Cluster expansion of a lattice gas on the pyrochlore lattice: how to share the energy among clusters

The infinite pyrochlore lattice has sites (0,0,0), (1,1,0), (1,0,1), (0,1,1), repeated with periods (2,2,0), (2,0,2) and (0,2,2), with metric R² = x² + y² + z². Each site has an occupation n = 0 or 1, and H = Σ V nᵢnⱼ + Σ W nᵢnⱼnₖ − Σ μ nᵢ, counting each pair once, with couplings labelled by symmetry class. W₁ acts on every image of the equilateral triangle (0,0,0), (1,1,0), (1,0,1) (2 per site). W₂ acts on every image of the triangle (−1,−1,0), (0,0,0), (1,0,1) (6 per site).

class | R² | example | pairs per site
1 | 2 | (0,0,0) to (1,1,0) | 3
2 | 6 | (0,0,0) to (2,−1,1) | 6
3′ | 8 | (0,0,0) to (2,2,0), a site at its midpoint | 3

Bound the ground-state energy per site, E₀, for (V₁, V₂, V₃′, W₁, W₂, μ) = (6, 4, 2, −2, −1, 22), (4, 2, 1, 1, −1, 35) and (3, 1, 1, 2, −1, 10).

With spatial averages θ = ⟨n⟩, P = ⟨nᵢnⱼ⟩ and T = ⟨nᵢnⱼnₖ⟩, the energy per site is E = 3V₁P₁ + 6V₂P₂ + 3V₃′P₃′ + 2W₁T₁ + 6W₂T₂ − μθ. If a cluster's energy ε averages to E over its symmetry images, then E₀ ≥ min ε. Equal shares divide each coefficient by the number of such terms in the cluster. Optimized shares, from a linear program, move weight between terms that are congruent under the lattice's symmetries. Consistent marginals also allow differences of congruent products that are not in H, which average to zero too. Every bound is checked exactly on all states. The clusters need not be nested, and a site's letter also stands for its value.

sites | cluster | terms in θ, P₁, P₂, P₃′, T₁, T₂ | states up to symmetry
7 | a (2,1,−1), b (1,2,−1), c (0,0,0), d (1,1,0), e (2,2,0), f (1,0,1), g (0,1,1) | 7, 12, 6, 3, 8, 6 | 26
8 | a (−1,−1,0), b (0,0,0), c (1,1,0), d (2,2,0), e (2,−1,1), f (1,0,1), g (0,1,1), k (−1,2,1) | 8, 10, 8, 4, 4, 8 | 55
10 | a (2,1,−1), b (1,2,−1), c (0,0,0), d (1,1,0), e (2,2,0), f (2,−1,1), g (1,0,1), k (0,1,1), l (1,−1,2), m (2,0,2) | 10, 18, 12, 6, 12, 12 | 312
13 | a (0,−2,−2), b (−2,0,−2), c (0,−1,−1), d (−1,0,−1), e (−2,−2,0), f (−1,−1,0), g (0,0,0), k (1,1,0), l (2,2,0), m (1,0,1), o (0,1,1), p (2,0,2), r (0,2,2) | 13, 18, 18, 9, 8, 18 | 860

The 7-site cluster can be checked by hand. The table below lists its states up to symmetry, with their sums of the terms in θ, P₁, P₂, P₃′, T₁, T₂, and their energies.
For (6, 4, 2, −2, −1, 22), equal shares for (θ, P₁, P₂, P₃′, T₁, T₂) are (−22/7, 3/2, 4, 2, −1/2, −1), which gives ε₁ ≥ −39/7. Adding −(32/119)(a + b + c + e + f + g) + (192/119)d + (1/2)(ab + ae + be + cf + cg + fg) − (1/2)(ad + bd + cd + de + df + dg) + (1/34)(abd + ade + bde + cdf + cdg + dfg) − (3/34)(abe + cfg), which averages to 0, gives ε₁′ ≥ −82/17.
For (4, 2, 1, 1, −1, 35), equal shares are (−5, 1, 2, 1, 1/4, −1), which gives ε₂ ≥ −29/2. Adding −(3/5)(ab + ae + be + cf + cg + fg) + (3/5)(ad + bd + cd + de + df + dg) − (1/20)(abd + ade + bde + cdf + cdg + dfg) + (3/20)(abe + cfg), which averages to 0, gives ε₂′ ≥ −67/5.
For (3, 1, 1, 2, −1, 10), equal shares are (−10/7, 3/4, 1, 1, 1/2, −1), which gives ε₃ ≥ −39/14. Adding −(19/84)(ab + ae + be + cf + cg + fg) + (19/84)(ad + bd + cd + de + df + dg), which averages to 0, gives ε₃′ ≥ −7/3.

abcdefg | sums of its terms | 14ε₁ | 17ε₁′ | 4ε₂ | 5ε₂′ | 28ε₃ | 42ε₃′
0000000 | 0, 0, 0, 0, 0, 0 | 0 | 0 | 0 | 0 | 0 | 0
0000001 | 1, 0, 0, 0, 0, 0 | −44 | −58 | −20 | −25 | −40 | −60
0000011 | 2, 1, 0, 0, 0, 0 | −67 | −82 | −36 | −48 | −59 | −98
0000101 | 2, 0, 1, 0, 0, 0 | −32 | −48 | −32 | −40 | −52 | −78
0000111 | 3, 1, 2, 0, 0, 0 | 1 | −4 | −40 | −53 | −43 | −74
0001000 | 1, 0, 0, 0, 0, 0 | −44 | −26 | −20 | −25 | −40 | −60
0001001 | 2, 1, 0, 0, 0, 0 | −67 | −67 | −36 | −42 | −59 | −79
0001011 | 3, 3, 0, 0, 1, 0 | −76 | −82 | −47 | −56 | −43 | −55
0001101 | 3, 2, 1, 0, 0, 1 | −48 | −57 | −48 | −54 | −78 | −98
0001111 | 4, 4, 2, 0, 1, 2 | −15 | −21 | −55 | −63 | −62 | −74
0010011 | 3, 3, 0, 0, 1, 0 | −76 | −82 | −47 | −67 | −43 | −93
0010100 | 2, 0, 0, 1, 0, 0 | −60 | −82 | −36 | −45 | −52 | −78
0010101 | 3, 1, 1, 1, 0, 0 | −27 | −38 | −44 | −58 | −43 | −74
0010111 | 4, 3, 2, 1, 1, 0 | 20 | 30 | −47 | −67 | 1 | −27
0011011 | 4, 6, 0, 0, 4, 0 | −78 | −81 | −52 | −65 | 22 | 33
0011100 | 3, 2, 0, 1, 0, 0 | −62 | −74 | −48 | −54 | −50 | −56
0011101 | 4, 4, 1, 1, 1, 1 | −29 | −38 | −55 | −63 | −34 | −32
0011111 | 5, 7, 2, 1, 4, 2 | 11 | 14 | −56 | −67 | 31 | 56
0100111 | 4, 2, 3, 1, 0, 0 | 62 | 74 | −44 | −61 | −6 | −28
0101111 | 5, 6, 3, 1, 2, 3 | 46 | 49 | −58 | −67 | −18 | −8
0110110 | 4, 2, 2, 2, 0, 0 | 34 | 40 | −48 | −66 | −6 | −28
0110111 | 5, 4, 4, 2, 1, 0 | 137 | 176 | −43 | −65 | 66 | 61
0111110 | 5, 6, 2, 2, 2, 2 | 32 | 32 | −58 | −67 | 10 | 34
0111111 | 6, 9, 4, 2, 5, 4 | 114 | 135 | −55 | −66 | 75 | 122
1110111 | 6, 6, 6, 3, 2, 0 | 268 | 346 | −34 | −59 | 166 | 192
1111111 | 7, 12, 6, 3, 8, 6 | 224 | 272 | −48 | −60 | 168 | 252

For (6, 4, 2, −2, −1, 22), take particles only where z ≡ 0 mod 3 (12-site cell, space group I4₁/amd). Its moments (θ, P₁, P₂, P₃′, T₁, T₂) are (1/3, 1/9, 0, 1/9, 0, 0), so E₀ ≤ −14/3. The table gives a lowest state of each cluster under equal shares, and its lower bounds. Gaps, in brackets, are relative to the ordering energy (a uniformly random configuration’s energy minus this one’s), −1/4 + 14/3 = 53/12. Consistent marginals gain nothing over optimized shares on these clusters.

sites | lowest state | equal | optimized
7 | 0011011 | −39/7 (20%) | −82/17 (3.6%)
8 | 10011001 | −11 (143%) | −70/13 (16%)
10 | 1100110011 | −118/15 (72%) | −82/17 (3.6%)
13 | 1100100010011 | −132/13 (124%) | −82/17 (3.6%)

So −82/17 ≤ E₀ ≤ −14/3. On 7 sites equal shares pick 0011011, which, averaged over the cluster's symmetries, gives ⟨d⟩ = 1 but ⟨a⟩ = 1/2, although these are congruent.

For (4, 2, 1, 1, −1, 35), take vacancies only where 3x − z ≡ 0, 1, 7, 8 mod 10 (20-site cell, space group I4₁/a). Its moments are (3/5, 2/5, 4/15, 4/15, 1/5, 4/15), so E₀ ≤ −67/5. Gaps, in brackets, are relative to the ordering energy, −45/4 + 67/5 = 43/20. Consistent marginals gain nothing over optimized shares on these clusters.

sites | lowest state | equal | optimized
7 | 0101111 | −29/2 (51%) | −67/5
8 | 10011001 | −35/2 (191%) | −178/13 (14%)
10 | 1100110011 | −50/3 (152%) | −67/5
13 | 1100100111111 | −935/52 (213%) | −67/5

So E₀ = −67/5. On 7 sites equal shares pick 0101111, which gives ⟨ad⟩ = 2/3 but ⟨ab⟩ = 1/3.

For (3, 1, 1, 2, −1, 10), take particles only at (2,0,−2), (3,1,−2), (0,2,−2), (1,3,−2), (0,0,0), (−2,2,0), (3,3,0), (1,5,0), (0,1,1), (−1,2,1), (2,3,1), (1,4,1), (1,−2,3), (0,−1,3), (3,0,3), (2,1,3), with periods (4,4,0), (4,−4,0), (2,0,6) (48-site cell, space group C2/c). Its moments are (1/3, 1/9, 1/18, 0, 0, 1/18), so E₀ ≤ −7/3. Gaps, in brackets, are relative to the ordering energy, −3/4 + 7/3 = 19/12. Consistent marginals gain nothing over optimized shares on these clusters.

sites | lowest state | equal | optimized
7 | 0001101 | −39/14 (29%) | −7/3
8 | 10011001 | −5 (168%) | −21/8 (18%)
10 | 0100100011 | −3 (42%) | −7/3
13 | 1100100010011 | −60/13 (144%) | −7/3

So E₀ = −7/3.

The linear programs for the two largest clusters took 0.1 s on 10 sites and 0.3 s on 13 sites.